Certifying the spin gap of a C₁₂H₁₂ non-Kekulé diradical with one octagon in the extended Hubbard model

The molecule is C₁₂H₁₂, with the SMILES [CH2]C([CH2])=C1C=CC=CC(=C)C=C1. Its 12 carbons, numbered in that order, have one π orbital each, and the 12 bonds are 1–2–3, 4–5–…–10, 11–12, 2–4, 4–12 and 9–11. The Hamiltonian is H = −t Σ hᵢⱼ + U Σ nᵢ↑nᵢ↓ + V Σ (nᵢ − 1)(nⱼ − 1), where hᵢⱼ = Σσ (c†ᵢσ cⱼσ + h.c.) hops along a bond. Here t = 1, U = 4 and V = 1 on the bonds, so energies are in units of t.

For 12 π electrons in this finite lattice model, E(S) is the lowest energy with total spin S. Which spin lies lowest, and by how much?

Bounds are rounded outwards (lower ones down, upper ones up). Gaps and ratios come from the rounded numbers.

The Hückel levels are ±2.204, ±1.852, ±1.483, ±1.152, ±0.430 and 0 (twice), so 12 free electrons leave an open shell, with two in the two orbitals at 0. That level is spanned by |1⟩ − |3⟩ and |1⟩ − |4⟩ + |6⟩ − |8⟩ + |11⟩. Atoms 1, 3, 4, 6, 8, 10 and 11 form one sublattice, against five in the other, so Ovchinnikov's rule suggests S = 1. The table has the first four of the seven possible spins.

S | multiplets | free electrons | E(S) ≤ (Lanczos vector)
0 | 226,512 | −14.24 | −7.606
1 | 382,239 | −14.24 | −7.719
2 | 196,625 | −13.38 | −7.159
3 | 44,044 | −11.08 | −5.922

The trial states suggest Δ = E(0) − E(1) ≈ 0.113, but a positive lower bound on Δ needs a lower bound on E(0) above −7.719. We minimize ⟨H⟩ over moments for which ⟨A†B⟩ is a positive semidefinite matrix, and verify the dual solution in interval arithmetic. The sector enters as ⟨A†Z⟩ = 0 for Z = Σnᵢ − 12 and the total Sᶻ − S and S⁺, which annihilate a multiplet's top state. Moments are averaged over particle–hole conjugation and the symmetry (1↔3). Rung 0 draws A and B from 1, cᵢσ, nᵢ, nᵢ↑nᵢ↓, cᵢ↑cᵢ↓ and the spins Sᵢ, and each later rung adds a family, all together with adjoints, spin-rotated images and i ↔ j.

rung | added | moments | seconds | E(0) ≥ | E(1) ≥ | Δ ≥ | Δ ≤
0 | – | 265 and 469 | 0.5 | −14.243 | −14.243 | −6.524 | 6.637
1 | nᵢ↓cᵢ↑ on the 12 atoms | 346 and 636 | 0.7 | −10.382 | −10.183 | −2.663 | 2.577
2 | c†ᵢσ cⱼσ′ and cᵢσ cⱼσ′ on the 12 bonds | 740 and 1570 | 5.3 | −8.835 | −8.629 | −1.116 | 1.023
3 | Sᶻᵢcⱼ↑ + S⁻ᵢcⱼ↓ on the 12 bonds | 1024 and 2139 | 9.1 | −8.340 | −8.277 | −0.621 | 0.671
4 | nᵢcⱼ↑ on the 12 bonds | 1476 and 3057 | 22 | −8.239 | −8.171 | −0.520 | 0.565
5 | c†ⱼ↓cᵢ↑cᵢ↓ on the 12 bonds | 2096 and 4311 | 54 | −8.161 | −8.083 | −0.442 | 0.477

No rung proves Δ > 0: the last leaves 0.555 between the bounds on E(0), which is 4.9 times the expected gap. The differences of each rung's two lower bounds, −0.199, −0.206, −0.063, −0.068 and −0.078 from rung 1 on, are only estimates, and rungs 1, 2, 3, 4 and 5 have the sign opposite to the trial states'.

Fixing Sᶻ = 0 alone could never prove this order, since the triplet has such a component too. At rung 3 the bound with no condition on the spin is −8.366, against −8.340 for S = 0.

Some uncertified moments at rung 5, beside the symmetry-averaged trial states', are:

moment | S = 0, optimum | S = 0, trial | S = 1, optimum | S = 1, trial
⟨Sᶻ₁⟩ | 0.000 | 0.000 | 0.291 | 0.339
⟨Sᶻ₂⟩ | 0.000 | 0.000 | −0.087 | −0.129
⟨Sᶻ₄⟩ | 0.000 | 0.000 | 0.099 | 0.183
⟨Sᶻ₅⟩ | 0.000 | 0.000 | −0.014 | −0.113
⟨Sᶻ₆⟩ | 0.000 | 0.000 | 0.088 | 0.166
⟨Sᶻ₇⟩ | 0.000 | 0.000 | −0.011 | −0.093
⟨Sᶻ₈⟩ | 0.000 | 0.000 | 0.102 | 0.158
⟨Sᶻ₉⟩ | 0.000 | 0.000 | −0.029 | −0.078
⟨h₁₂⟩ | 1.046 | 1.123 | 1.058 | 1.068
⟨h₂₄⟩ | 0.793 | 0.480 | 0.757 | 0.710
⟨h₄₅⟩ | 1.017 | 1.108 | 1.003 | 0.969
⟨h₄,₁₂⟩ | 0.953 | 0.945 | 0.948 | 0.881
⟨h₅₆⟩ | 1.123 | 0.979 | 1.120 | 1.140
⟨h₆₇⟩ | 1.013 | 1.027 | 1.006 | 0.919
⟨h₇₈⟩ | 1.173 | 1.120 | 1.162 | 1.234
⟨h₈₉⟩ | 0.847 | 0.792 | 0.869 | 0.749
electrons per orbital at −1.152 | 1.808 | 1.794 | 1.805 | 1.791
electrons per orbital at −0.430 | 1.525 | 1.510 | 1.475 | 1.579
electrons per orbital at 0.000 | 1.000 | 1.000 | 1.000 | 1.000
electrons per orbital at 0.430 | 0.475 | 0.489 | 0.525 | 0.421

For other values of V the first rungs give these lower bounds on Δ.

V | E(1) ≤ | E(0) ≤ | difference | rung 1 | rung 2 | rung 3
0 | −6.604 | −6.502 | 0.102 | −1.252 | −1.157 | −0.435
0.5 | −7.120 | −7.013 | 0.107 | −1.863 | −1.123 | −0.515
2 | −9.331 | −9.197 | 0.134 | −5.415 | −1.391 | −1.329
4 | −22.916 | −22.916 | 0.000 | −6.199 | −1.742 | −1.742